The Ising ferromagnet in a field on a three-dimensional net with coordination 6 and 8, from its Lee–Yang zeros

The infinite net has sites A and B in each cell (r₁,r₂,r₃). The bonds are A–A(1,0,0), A–A(1,0,−1), A–B, A–B(0,−1,0), A–B(0,0,−1), A–B(0,−1,−1), B–B(1,0,0) and their translates, where a bare letter means cell 0. Relative to all spins up, each bond of unlike spins has weight u = e^(−2βJ) = 2/3, and each down spin z = e^(−2βh) = 1/2. Bound p = lim (ln Z)/N per site.

Bounds, including that on the zeros' angle, are rounded outwards (lower ones down, upper ones up). Gaps come from the printed numbers.

By Lee and Yang all zeros lie at z = e^(iθ), so p is the mean of g(x) = ½ ln(1/4 + (1/2)x) over x = 2 − 2cos θ in [0, 4], and g's derivatives alternate in sign. The cluster expansion p = Σ bₖzᵏ gives cₖ = ⟨cos kθ⟩ = −k bₖ, and then ⟨x⟩ = 2 − 2c₁, ⟨x²⟩ = 6 − 8c₁ + 2c₂, and so on.

A cell has one site of coordination 6 and one site of coordination 8, seven bonds, no triangles and 13 four-rings. Expanding the density of down spins on Weitz's tree of self-avoiding walks gives, per cell of two sites:
2b₁ = u⁶ + u⁸, so c₁ = −416/6561
2b₂ = u¹⁰ + (5/2)u¹² − 2u¹⁴ − (5/2)u¹⁶, so c₂ ≈ −0.02595
2b₃ = u¹⁴ + 10u¹⁶ − (20/3)u¹⁸ − 24u²⁰ + 10u²² + (31/3)u²⁴, so c₃ ≈ −0.01331
2b₄ = u¹⁸ + (81/2)u²⁰ − 17u²² − (647/4)u²⁴ + 58u²⁶ + 197u²⁸ − 66u³⁰ − (209/4)u³², so c₄ ≈ −0.008706
2b₅ = u²² + 159u²⁴ − 4u²⁶ − 968u²⁸ + (671/5)u³⁰ + 2110u³² − 644u³⁴ − 1568u³⁶ + 485u³⁸ + (1476/5)u⁴⁰, so c₅ ≈ −0.006123
2b₆ = 12u²⁶ + (1205/2)u²⁸ + (1018/3)u³⁰ − 5439u³² − 766u³⁴ + (51340/3)u³⁶ − 1740u³⁸ − 24414u⁴⁰ + (22423/3)u⁴² + 12343u⁴⁴ − 3736u⁴⁶ − (10739/6)u⁴⁸, so c₆ ≈ −0.004556

For k = 0, 1, …, the moments mₖ = ⟨xᵏ⟩ begin 1, 13954/6561, then about 6.45533, 21.6173, 75.8435, 273.437. The means of (4 − x)xᵏ begin 12290/6561, then about 2.05191, 4.20401, 10.6258, 29.9368. These means, and the rules and series below, use the unrounded cₖ.

A Gauss, Radau or Lobatto rule replaces the spectrum by a few weighted nodes with the same moments up to order K, fixing none, one or both ends of x's range as nodes. The others are the roots of a polynomial that is orthogonal under the weight which vanishes at those ends. The rule integrates a Hermite interpolant of g, whose remainder has one sign, so rules with a node at 0 give lower bounds and the others upper bounds.
K = 1: Lobatto gives 0.4683 g(0) + 0.5317 g(4) ≈ −0.32460 + 0.21559, so p ≥ −0.110.
   Gauss gives g(2.127), so p ≤ 0.137.
K = 2: Radau gives 0.2993 g(0) + 0.70071 g(3.0352) ≈ −0.2075 + 0.1996, so p ≥ −0.008.
   Radau gives 0.64491 g(1.0954) + 0.3551 g(4) ≈ −0.0729 + 0.1440, so p ≤ 0.072.
K = 3: Lobatto gives 0.2179 g(0) + 0.5133 g(2.049) + 0.2688 g(4) ≈ −0.151 + 0.062 + 0.109, so p ≥ 0.020.
   Gauss, from the roots of x² − 4.083x + 2.228, gives 0.4693 g(0.6488) + 0.5307 g(3.434) ≈ −0.1301 + 0.1795, so p ≤ 0.050.
K = 4: Radau, from the roots of x² − 5.0545x + 5.1773, gives 0.1705 g(0) + 0.40092 g(1.4274) + 0.4286 g(3.627) ≈ −0.1182 − 0.0074 + 0.1552, so p ≥ 0.029.
   Radau, from the roots of x² − 3.0776x + 1.1269, gives 0.3662 g(0.4248) + 0.41851 g(2.6528) + 0.2153 g(4) ≈ −0.1412 + 0.0952 + 0.0873, so p ≤ 0.042.

Gaps are relative to the last row's midpoint, p ≈ 0.0357.
K | p ≥ | p ≤ | gap/p
5 | 0.0332 | 0.0381 | 14%
6 | 0.0346 | 0.0368 | 6.2%
7 | 0.03523 | 0.03614 | 2.5%
These rules and 7 exact moments took 3 s. Up to K = 2 the lower rules don't beat the trivial p ≥ 0. The cluster expansion begins with about 0.031702 + 0.0032441 + 0.00055449 + 0.00013603 ≈ 0.03564. Over a range of z, until the bounds grow wide, K = 7 gives:
z | p ≥ | p ≤
1/10 | 0.006474 | 0.006475
1/4 | 0.016739 | 0.016744
1/2 | 0.03523 | 0.03614

The magnetization is M = ⟨(3/4)/(1/4 + (1/2)x)⟩. That function's derivatives have the opposite signs, so the K = 7 rules swap sides and give 0.911 ≤ M ≤ 0.926. The lowest node of the upper rule for p, x = 0.169, proves that zeros come within 0.415 radians of z = 1.